Three lower bounds compared for a quartic-plus-sextic potential in three dimensions

(a) A particle in three dimensions has H = −∇² + V with V = 2r⁶ − r⁴/4 (ħ²/2m = 1). E₀ is its lowest energy. Bound E₀ by a solvable potential, by a factorization and by Temple's inequality.
(b) As in (a), with V = 9r⁶ − r⁴/4.

Bounds are rounded outwards (lower ones down, upper ones up), and energy variances are rounded up. Gaps, percentages and ratios of misses come from the rounded numbers as printed.

(a) The ground state has no node, so work among radial states. Here ∇²ψ = ψ″ + 2ψ′/r, with weight r².

The harmonic potential V₀ = 4r² has levels eₙ = 2(4n + 3). Since
  V − V₀ + 12/5 = 2r⁶ − r⁴/4 − 4r² + 12/5 = 2r²(r² − 1)² + (15/4)(r² − 4/5)² ≥ 0
min–max gives E₀ ≥ 6 − 12/5 = 18/5.

For real W(r), integrating ‖ψ′ + Wψ‖² by parts gives H = A†A + U, with A = d/dr + W and U = V + div W − W², where div W = W′ + 2W/r (it is enough to treat ψ that vanish near r = 0). As A†A ≥ 0, E₀ ≥ inf U, and a number lies under U if the difference can be written with no negative term. With W = br³ + ar, U = (2 − b²)r⁶ − (2ab + 1/4)r⁴ + (5b − a²)r² + 3a, and inf U is largest near a = 1.60 and b = 0.800. For W = 5r³/6 + 19r/12,
  div W = 25r²/6 + 19/4 and W² = 25r⁶/36 + 95r⁴/36 + 361r²/144
  U = 47r⁶/36 − 26r⁴/9 + 239r²/144 + 19/4
  U − 19/4 = 47r⁶/36 − 26r⁴/9 + 239r²/144 = (47/36)r²(r² − 52/47)² + 139r²/2256 ≥ 0
so E₀ ≥ 19/4 = 4.75.

Let E₁ be the next level in this sector. The harmonic potential V₀ = 9r² has levels eₙ = 3(4n + 3). Since
  V − V₀ + 31/4 = 2r⁶ − r⁴/4 − 9r² + 31/4 = (r² − 5/4)²(2r² + 15/4) + (r² − 11/8)² ≥ 0
min–max gives E₁ ≥ 21 − 31/4 = 53/4. If E₁ ≥ ρ, then (H − E₀)(H − ρ) ≥ 0, so a state of mean energy η < ρ and variance σ² gives Temple's bounds η − σ²/(ρ − η) ≤ E₀ ≤ η.

For ψ = φ = e^(−3r²/2), (H − 9)ψ = (2r⁶ − r⁴/4 − 9r²)φ. Averaging over the normalized φ², ⟨rⁿ⁺²⟩/⟨rⁿ⟩ = (n + 3)/6, so ⟨r²⟩ = 1/2, ⟨r⁴⟩ = 5/12, ⟨r⁶⟩ = 35/72, ⟨r⁸⟩ = 35/48, ⟨r¹⁰⟩ = 385/288 and ⟨r¹²⟩ = 5005/1728. Then
  (ψ, (H − 9)ψ) = ⟨2r⁶ − r⁴/4 − 9r²⟩ = 35/36 − 5/48 − 9/2 = −523/144
  ‖(H − 9)ψ‖² = ⟨4r¹² − r¹⁰ − 575r⁸/16 + 9r⁶/2 + 81r⁴⟩ = 5005/432 − 385/288 − 20125/768 + 35/16 + 135/4 = 138115/6912
so η = 9 − 523/144 = 773/144 and σ² = 138115/6912 − (523/144)² = 8801/1296. Thus E₀ ≥ 773/144 − (8801/1296)/(53/4 − 773/144) > 4.50.

So 4.75 ≤ E₀ ≤ 5.37, a gap of 12% of the zero-point energy (5.02). Numerically (uncertified) E₀ ≈ 5.019. On the same scale the lower bounds 3.60, 4.75 and 4.50 miss it by 28%, 5.4% and 10%, and the upper by 7.0%. Here the factorization comes 0.519/0.269 ≈ 1.9 times closer than Temple's inequality.

(b) The harmonic potential V₀ = 9r² has levels eₙ = 3(4n + 3). Since
  V − V₀ + 11/3 = 9r⁶ − r⁴/4 − 9r² + 11/3 = (r² − 2/3)²(9r² + 15/4) + 8(r² − 1/2)² ≥ 0
min–max gives E₀ ≥ 9 − 11/3 = 16/3.

With W = kr³ + br² + ar, U = (9 − k²)r⁶ − 2bkr⁵ − (2ak + b² + 1/4)r⁴ − 2abr³ + (5k − a²)r² + 4br + 3a, and inf U is largest near a = 2.83, b = −1.42 and k = 2.91. For W = 47r³/16 − 3r²/2 + 23r/8,
  div W = 235r²/16 − 6r + 69/8 and W² = 2209r⁶/256 − 141r⁵/16 + 1225r⁴/64 − 69r³/8 + 529r²/64
  U = 95r⁶/256 + 141r⁵/16 − 1241r⁴/64 + 69r³/8 + 411r²/64 − 6r + 69/8
  U − 221/30 = (r − 1/2)²[(r − 7/8)²(95r²/256 + 3849r/392 + 2941/448) + 709r³/50176 + 3943r²/114688] + 77r/4096 + 443/245760 ≥ 0
so E₀ ≥ 221/30 > 7.36.

The harmonic potential V₀ = 16r² has levels eₙ = 4(4n + 3). Since
  V − V₀ + 67/8 = 9r⁶ − r⁴/4 − 16r² + 67/8 = (r² − 3/4)²(9r² + 63/32) + (361/32)(r² − 61/76)² ≥ 0
min–max gives E₁ ≥ 28 − 67/8 = 157/8.

For ψ = φ = e^(−9r²/4), (H − 27/2)ψ = (9r⁶ − r⁴/4 − 81r²/4)φ. Averaging over the normalized φ², ⟨rⁿ⁺²⟩/⟨rⁿ⟩ = (n + 3)/9, so ⟨r²⟩ = 1/3, ⟨r⁴⟩ = 5/27, ⟨r⁶⟩ = 35/243, ⟨r⁸⟩ = 35/243, ⟨r¹⁰⟩ = 385/2187 and ⟨r¹²⟩ = 5005/19683. Then
  (ψ, (H − 27/2)ψ) = ⟨9r⁶ − r⁴/4 − 81r²/4⟩ = 35/27 − 5/108 − 27/4 = −11/2
  ‖(H − 27/2)ψ‖² = ⟨81r¹² − 9r¹⁰/2 − 5831r⁸/16 + 81r⁶/8 + 6561r⁴/16⟩ = 5005/243 − 385/486 − 204085/3888 + 35/24 + 1215/16 = 86915/1944
so η = 27/2 − 11/2 = 8 and σ² = 86915/1944 − (11/2)² < 14.5. Thus E₀ ≥ 8 − 14.5/(157/8 − 8) = 628/93 > 6.75.

So 7.36 ≤ E₀ ≤ 8.00, a gap of 8.6% of the zero-point energy (7.45). Numerically (uncertified) E₀ ≈ 7.449. On the same scale the lower bounds 5.33, 7.36 and 6.75 miss it by 28%, 1.2% and 9.4%, and the upper by 7.4%. Here the factorization comes 0.699/0.089 ≈ 7.9 times closer than Temple's inequality.